Certified bond orders and spin densities of a seven-site cluster with nine bonds in the Hubbard model

The seven sites have one orbital each, and the nine bonds are 1–2–3–4–5, 1–5, 1–6, 1–7, 2–6 and 3–6. The Hamiltonian is H = −t Σ hᵢⱼ + Σ εᵢnᵢ + U Σ nᵢ↑nᵢ↓, where hᵢⱼ = Σσ (c†ᵢσ cⱼσ + h.c.) hops along a bond. Here t = 1 and U = 2, so energies are in units of t. The site energy εᵢ is 1 on site 7, and 0 elsewhere.

Consider the lowest state of this finite lattice model with seven electrons and total spin S = Sᶻ = 1/2, or the equal mixture if there are several. We bound its expectation values of 12 local operators X, such as h₂₆, Sᶻ₇, n₇↑n₇↓ and S₂·S₆. A bond's order is ⟨hᵢⱼ⟩/2.

Bounds are rounded outwards (lower ones down, upper ones up, after a tiny safety margin that can shift even round values). Ratios and percentages come from the printed numbers.

The one-electron levels are −2.846, −1, −0.825, 0.819, 1, 1.666 and 2.185, so seven free electrons leave an open shell, with one in the orbital at 0.819. Site by site, the frontier orbital is (0.14, −0.22, 0.26, 0.22, −0.44, −0.22, 0.76) at 0.819. A Lanczos vector of spin 1/2 over 1225 determinants shows that the lowest doublet has ⟨H⟩ ≤ −5.4832, against −5.1524 for the best determinant found, a correlation energy of 0.3308. So that doublet's ⟨X⟩ lies between the least and greatest values over all moments that obey its ceiling on ⟨H⟩, make ⟨A†B⟩ a positive semidefinite matrix, and have ⟨A†Z⟩ = 0 for Z = Σnᵢ − 7 and the total Sᶻ − 1/2 and S⁺. They are also invariant under the symmetry (2↔6). A and B run over 1, cᵢσ, nᵢ, nᵢ↑nᵢ↓, cᵢ↑cᵢ↓ and the spins Sᵢ and the families below, together with adjoints, spin-rotated images and i ↔ j.

level | added | moments | ⟨H⟩ ≥ | room under the ceiling | room/correlation energy | seconds for all X
1 | nᵢ↓cᵢ↑ on the 7 sites | 317 | −5.8178 | 0.3346 | 101% | 2.5
2 | Sᶻᵢcⱼ↑ + S⁻ᵢcⱼ↓ on the 9 bonds | 716 | −5.5738 | 0.0906 | 27% | 12
3 | Sᶻᵢcₖ↑ + S⁻ᵢcₖ↓ on the 10 pairs i, k two bonds apart; c†ᵢσ cⱼσ′ and cᵢσ cⱼσ′ on the 9 bonds | 1850 | −5.5232 | 0.0400 | 12% | 110
4 | stationarity conditions, ⟨[H, A†B]⟩ = 0, true of any eigenstate, for A and B of the form cᵢ↑ or nᵢ↓cᵢ↑ | 1912 | −5.5214 | 0.0382 | 12% | 120

Each end of each interval on ⟨X⟩ has its own verified certificate.

X | free electrons | level 1 | level 2 | level 3 | level 4 | symmetry-averaged trial state
h₁₂ | 0.702 | [0.28, 1.06] | [0.48, 0.88] | [0.547, 0.810] | [0.631, 0.728] | 0.686
h₁₅ | 1.026 | [0.30, 1.59] | [0.73, 1.40] | [0.886, 1.324] | [0.992, 1.209] | 1.142
h₁₇ | 1.200 | [0.26, 1.70] | [0.61, 1.44] | [0.733, 1.298] | [0.872, 1.178] | 0.992
h₂₃ | 0.852 | [0.36, 1.17] | [0.55, 0.97] | [0.621, 0.887] | [0.697, 0.824] | 0.752
h₂₆ | 1.446 | [0.20, 1.73] | [0.74, 1.64] | [1.082, 1.587] | [1.115, 1.511] | 1.474
h₂₆ − h₁₂ | 0.744 | [−0.63, 1.28] | [−0.01, 1.08] | [0.362, 0.991] | [0.425, 0.855] | 0.788
Sᶻ₁ | 0.009 | [−0.22, 0.26] | [−0.17, 0.12] | [−0.075, 0.021] | [−0.056, 0.000] | −0.039
Sᶻ₇ | 0.289 | [−0.18, 0.50] | [0.05, 0.45] | [0.207, 0.425] | [0.229, 0.391] | 0.367
n₅↑n₅↓ | 0.402 | [0.00, 0.54] | [0.11, 0.41] | [0.167, 0.371] | [0.207, 0.310] | 0.275
n₇↑n₇↓ | 0.083 | [−0.01, 0.27] | [0.004, 0.158] | [0.017, 0.126] | [0.041, 0.083] | 0.062
S₁·S₂ | −0.046 | [−0.62, 0.62] | [−0.134, 0.003] | [−0.094, −0.016] | [−0.086, −0.023] | −0.051
S₂·S₆ | −0.195 | [−0.67, 0.67] | [−0.42, −0.03] | [−0.378, −0.166] | [−0.340, −0.184] | −0.300

Level 3 proves that ⟨h₂₆⟩ > ⟨h₁₂⟩. At these digits no level proves that the interaction lowers ⟨n₇↑n₇↓⟩, that the interaction lowers ⟨S₂·S₆⟩ or that the spin density on site 1 is negative, as in the trial state. Subtracting level 4's intervals of h₂₆ and h₁₂ would give [0.387, 0.880], 1.15 times as wide as bounding the difference itself. Stationarity narrows the intervals by 19% for S₁·S₂ up to 63% for h₁₂.

A worse trial state raises the ceiling. At level 3 the interval for h₁₂ then grows like this:

ceiling raised by | room | interval | width/√room
0 | 0.0400 | [0.547, 0.810] | 1.3
0.04 | 0.0800 | [0.489, 0.861] | 1.3
0.1 | 0.1400 | [0.424, 0.915] | 1.3
0.6 | 0.6400 | [0.106, 1.144] | 1.3

From the first row to the third, the width goes as the room to the power 0.50, near the ½ expected if the least energy at fixed ⟨X⟩ is quadratic in ⟨X⟩.